Testing the harmonic approximation for a rounded linear potential in two dimensions

(a) A particle in two dimensions has H = −∇² + V with V = √(1 + r²) − 2/√(1 + r²) (ħ²/2m = 1). E₀ is its lowest energy with angular momentum ℓ = 1. Let C be the estimate of E₀ from the harmonic approximation at the minimum of V. Prove or refute the claim E₀ ≥ C.
(b) As in (a), with ℓ = 2.
(c) As in (a), with ℓ = 3.

Bounds are rounded outwards (lower ones down, upper ones up), and in the proof C is rounded towards E₀. Gaps and percentages come from the rounded numbers as printed.

(a) Writing ψ = re^(iθ)f(r) makes f a radial function in 4 dimensions, with ∇²f = f″ + 3f′/r and weight r³. Put y = 1/√(1 + r²) ∈ (0, 1], so that y′ = −ry³, r² = 1/y² − 1 and V = 1/y − 2y.

V is least at r = 0, where V ≈ −1 + (3/2)r², a 4-dimensional oscillator. So C = −1 + 4√(3/2) = 2√6 − 1 > 3.89.

Take f = φ = y³, so that f′/φ = −3ry². Averaging over the normalized φ², ⟨yⁿ⁺²⟩/⟨yⁿ⟩ = (n + 2)/(n + 6) and ⟨y⟩ = 8/15 (a ratio of beta functions), so ⟨1/y⟩ = 8/3, ⟨y⟩ = 8/15, ⟨y²⟩ = 1/3 and ⟨y⁴⟩ = 1/6. Then
  kinetic = ⟨9y² − 9y⁴⟩ = 3 − 3/2 = 3/2
  potential = ⟨1/y − 2y⟩ = 8/3 − 16/15 = 8/5
and E₀ ≤ 3/2 + 8/5 = 31/10 = 3.1. That is less than C, so the claim is false.

A valid lower bound. For real W(r), integrating ‖f′ + Wf‖² by parts gives H = A†A + U, with A = d/dr + W and U = V + div W − W², where div W = W′ + 3W/r. As A†A ≥ 0, E₀ ≥ inf U, and a number lies under U if the difference can be written with no negative term. With W = r(ay + by²), U = 1/y − a² + (−2ab + 3a − 2)y + (a² − b² + 2b)y² + (2ab + a)y³ + (b² + 2b)y⁴, and inf U is largest near a = 1.59 and b = −0.836. For W = r(3y/2 − 7y²/10),
  div W = 9y/2 − 7y²/5 + 3y³/2 − 7y⁴/5 and W² = 9/4 − 21y/10 − 44y²/25 + 21y³/10 − 49y⁴/100
  U = 1/y − 9/4 + 23y/5 + 9y²/25 − 3y³/5 − 91y⁴/100
  y(U − 1601/800) = 1 − 3401y/800 + 23y²/5 + 9y³/25 − 3y⁴/5 − 91y⁵/100 = (y − 1/2)²[(1 − y)(1337/400 + 121y/50 + 91y²/100) + 401/640] + (11/128)(y − 3/10)² ≥ 0
so E₀ ≥ 1601/800 > 2.00.

So 2.00 ≤ E₀ ≤ 3.10, a gap of 35% of the height above the bottom of the well (3.13). Numerically (uncertified) E₀ ≈ 2.134. On the same scale the lower bound misses it by 4.3%, and the upper by 31%. C ≈ 3.899 lies above the numerical E₀ by 56% of that scale.

(b) Writing ψ = r²e^(2iθ)f(r) makes f a radial function in 6 dimensions, with ∇²f = f″ + 5f′/r and weight r⁵.

V is least at r = 0, where V ≈ −1 + (3/2)r², a 6-dimensional oscillator. So C = −1 + 6√(3/2) = 3√6 − 1 > 6.34.

Take f = φ = y⁴, so that f′/φ = −4ry². Averaging over the normalized φ², ⟨yⁿ⁺²⟩/⟨yⁿ⟩ = (n + 2)/(n + 8) and ⟨y⟩ = 16/35 (a ratio of beta functions), so ⟨1/y⟩ = 16/5, ⟨y⟩ = 16/35, ⟨y²⟩ = 1/4 and ⟨y⁴⟩ = 1/10. Then
  kinetic = ⟨16y² − 16y⁴⟩ = 4 − 8/5 = 12/5
  potential = ⟨1/y − 2y⟩ = 16/5 − 32/35 = 16/7
and E₀ ≤ 12/5 + 16/7 = 164/35 < 4.69. That is less than C, so the claim is false.

A valid lower bound. For real W(r), integrating ‖f′ + Wf‖² by parts gives H = A†A + U, with A = d/dr + W and U = V + div W − W², where div W = W′ + 5W/r. With W = r(ay + by²), U = 1/y − a² + (−2ab + 5a − 2)y + (a² − b² + 4b)y² + (2ab + a)y³ + (b² + 2b)y⁴, and inf U is largest near a = 1.63 and b = −0.952. For W = r(3y/2 − 3y²/4),
  div W = 15y/2 − 3y² + 3y³/2 − 3y⁴/2 and W² = 9/4 − 9y/4 − 27y²/16 + 9y³/4 − 9y⁴/16
  U = 1/y − 9/4 + 31y/4 − 21y²/16 − 3y³/4 − 15y⁴/16
  y(U − 153/50) = 1 − 531y/100 + 31y²/4 − 21y³/16 − 3y⁴/4 − 15y⁵/16 = (y − 2/5)²[(1 − y)(24/5 + 39y/16 + 15y²/16) + 871/800] + (169/800)(y − 34/65)² ≥ 0
so E₀ ≥ 153/50 = 3.06.

So 3.06 ≤ E₀ ≤ 4.69, a gap of 39% of the height above the bottom of the well (4.23). Numerically (uncertified) E₀ ≈ 3.228. On the same scale the lower bound misses it by 4.0%, and the upper by 35%. C ≈ 6.348 lies above the numerical E₀ by 74% of that scale.

(c) Writing ψ = r³e^(3iθ)f(r) makes f a radial function in 8 dimensions, with ∇²f = f″ + 7f′/r and weight r⁷.

V is least at r = 0, where V ≈ −1 + (3/2)r², an 8-dimensional oscillator. So C = −1 + 8√(3/2) = 4√6 − 1 > 8.79.

Take f = φ = y⁵, so that f′/φ = −5ry². Averaging over the normalized φ², ⟨yⁿ⁺²⟩/⟨yⁿ⟩ = (n + 2)/(n + 10) and ⟨y⟩ = 128/315 (a ratio of beta functions), so ⟨1/y⟩ = 128/35, ⟨y⟩ = 128/315, ⟨y²⟩ = 1/5 and ⟨y⁴⟩ = 1/15. Then
  kinetic = ⟨25y² − 25y⁴⟩ = 5 − 5/3 = 10/3
  potential = ⟨1/y − 2y⟩ = 128/35 − 256/315 = 128/45
and E₀ ≤ 10/3 + 128/45 = 278/45 < 6.18. That is less than C, so the claim is false.

A valid lower bound. For real W(r), integrating ‖f′ + Wf‖² by parts gives H = A†A + U, with A = d/dr + W and U = V + div W − W², where div W = W′ + 7W/r. With W = r(ay + by²), U = 1/y − a² + (−2ab + 7a − 2)y + (a² − b² + 6b)y² + (2ab + a)y³ + (b² + 2b)y⁴, and inf U is largest near a = 1.69 and b = −1.06. For W = r(8y/5 − 4y²/5),
  div W = 56y/5 − 24y²/5 + 8y³/5 − 8y⁴/5 and W² = 64/25 − 64y/25 − 48y²/25 + 64y³/25 − 16y⁴/25
  U = 1/y − 64/25 + 294y/25 − 72y²/25 − 24y³/25 − 24y⁴/25
  y(U − 199/50) = 1 − 327y/50 + 294y²/25 − 72y³/25 − 24y⁴/25 − 24y⁵/25 = (y − 1/3)²[(1 − y)(32/5 + 64y/25 + 24y²/25) + 367/200] + (2057/1800)(y − 3/11)² ≥ 0
so E₀ ≥ 199/50 = 3.98.

So 3.98 ≤ E₀ ≤ 6.18, a gap of 43% of the height above the bottom of the well (5.17). Numerically (uncertified) E₀ ≈ 4.167. On the same scale the lower bound misses it by 3.6%, and the upper by 39%. C ≈ 8.798 lies above the numerical E₀ by 90% of that scale.